A particle in a polyiamond of 21 triangles

·· ▼A ▲B ·· ▲C ▼D ▲E ·· ··
·· ·· ▼F ▲G ▼H ▲I ▼J ▲K ▼L
▲M ▼N ▲O ▼P ▲Q ▼R ▲S ·· ··
·· ·· ▼T ·· ▼U ·· ·· ·· ··

These equilateral triangles of side 1 are joined along their common edges. Bound the lowest eigenvalue λ₁ of the continuum −∇² with hard walls. How much must be known about the higher levels?

Bounds are rounded outwards (lower ones down, upper ones up), and the tabulated levels μ are rounded down and Ritz values up. Gaps come from the printed bounds.

The area is 21√3/4, so Faber–Krahn gives λ₁ ≥ 1.998. Along the three lattice directions, chord lengths ℓ are at most (4, 4, 4) in G and P; (4, 4, 3) in H and Q; (4, 3, 3) in I and R. Each chord costs at least π²/ℓ², |∇ψ|² is 2/3 of the three squared derivatives' sum, and no triangle, listed or not, has a smaller Σ1/ℓ² than the first, so λ₁ ≥ (2π²/3)(1/16 + 1/16 + 1/16) ≥ 1.233.

Crouzeix–Raviart functions are linear on each triangle and match only at edge midpoints. Their lowest level μ obeys μu = 16u − 4s, where s sums u over the other edges of an edge's two triangles. By Collatz–Wielandt, the largest s/u for any positive u on the 22 inner edges bounds μ from below:

edge | u | s | s/u ≤
AB | 5 | 15 | 3.000
BF | 15 | 5 + 46 = 51 | 3.400
CD | 19 | 48 + 15 = 63 | 3.316
CH | 48 | 19 + 70 + 73 = 162 | 3.375
DE | 15 | 19 + 31 = 50 | 3.334
EJ | 31 | 15 + 60 + 30 = 105 | 3.388
FG | 46 | 15 + 70 + 71 = 156 | 3.392
GH | 70 | 48 + 46 + 71 + 73 = 238 | 3.400
GP | 71 | 46 + 70 + 57 + 68 = 241 | 3.395
HI | 73 | 48 + 70 + 60 + 70 = 248 | 3.398
IJ | 60 | 31 + 73 + 70 + 30 = 204 | 3.400
IR | 70 | 73 + 60 + 64 + 40 = 237 | 3.386
JK | 30 | 31 + 60 + 9 = 100 | 3.334
KL | 9 | 30 | 3.334
MN | 8 | 27 | 3.375
NO | 27 | 8 + 57 + 25 = 90 | 3.334
OP | 57 | 71 + 27 + 25 + 68 = 191 | 3.351
OT | 25 | 27 + 57 = 84 | 3.360
PQ | 68 | 71 + 57 + 64 + 39 = 231 | 3.398
QR | 64 | 70 + 68 + 39 + 40 = 217 | 3.391
QU | 39 | 68 + 64 = 132 | 3.385
RS | 40 | 70 + 64 = 134 | 3.350

So μ ≥ 16 − 4×17/5 = 12/5, from BF, GH and IJ. Liu's bound 1/λ₁ ≤ 1/μ + (0.1893h)² allows for what such functions miss on triangles of side h. With h = 1 it gives λ₁ ≥ 2.209. From above, take a continuous piecewise linear ψ with these values on the lattice with h = 1/2, where dots lie on the wall:

     ·   ·   ·       ·   ·   ·
       ·   0   ·   ·   8   7   ·
         ·   1   ·  13  15   9   ·   ·   ·
           ·   6  15  20  14   5   1   ·
     ·   ·   ·  13  19  16   ·   ·   ·
   ·   0   2   6  12  13   6   ·
 ·   ·   ·   2   ·   5   ·   ·   ·
           ·   ·   ·   ·
             ·       ·

With Σψ² = 2676 and Σψψ′ = 6170 over neighbouring pairs, λ₁ ≤ 32(8028 − 6170)/(8028 + 6170) ≤ 4.188. On finer meshes, the same two methods give:

h | edges | μ | lower | upper | gap/upper | time
1/2 | 107 | 3.076 | 2.993 | 4.176 | 28% | 10 ms
1/4 | 466 | 3.338 | 3.313 | 3.752 | 12% | 20 ms
1/8 | 1940 | 3.4469 | 3.440 | 3.612 | 4.8% | 50 ms
1/16 | 7912 | 3.4918 | 3.490 | 3.560 | 2.0% | 0.4 s (also bounding λ₂ to λ₅)

The finest mesh also proves λ₂ ≥ ρ = 6.78. For a normalized trial state u of energy Λ < ρ and a field σ with div σ = −Λu, let η² = ∫|σ − ∇u|². Lehmann–Goerisch gives 1/λ₁ ≤ 1/Λ + ρη²/(Λ²(ρ − Λ)).

degree | triangles | η² | lower | upper Λ | gap/upper | time
2 | 84 | 0.131 | 3.35 | 3.62 | 7.5% | 10 ms
4 | 84 | 0.034 | 3.475 | 3.5456 | 2.0% | 20 ms
2 | 232, graded | 0.0185 | 3.502 | 3.541 | 1.1% | 20 ms
4 | 380, graded | 0.00016 | 3.52442 | 3.524763 | 0.0097% | 70 ms

Keep degree 4 without grading, whose lowest Ritz values are 3.546, 6.865, 10.05 and 10.98. With n states, ρ must bound level n + 1 and exceed the n-th of these.

n | source of ρ | ρ | λ₁ ≥ | gap/3.546
1 | two equal discs (Krahn–Szegő) | 3.99 | 3.26 | 8.1%
1 | h = 1/2 | 5.74 | 3.458 | 2.5%
1 | h = 1/4 | 6.44 | 3.471 | 2.1%
1 | h = 1/16 | 6.78 | 3.475 | 2.0%
2 | h = 1/16 | 9.89 | 3.493 | 1.5%
4 | h = 1/16 | 13.6 | 3.500 | 1.3%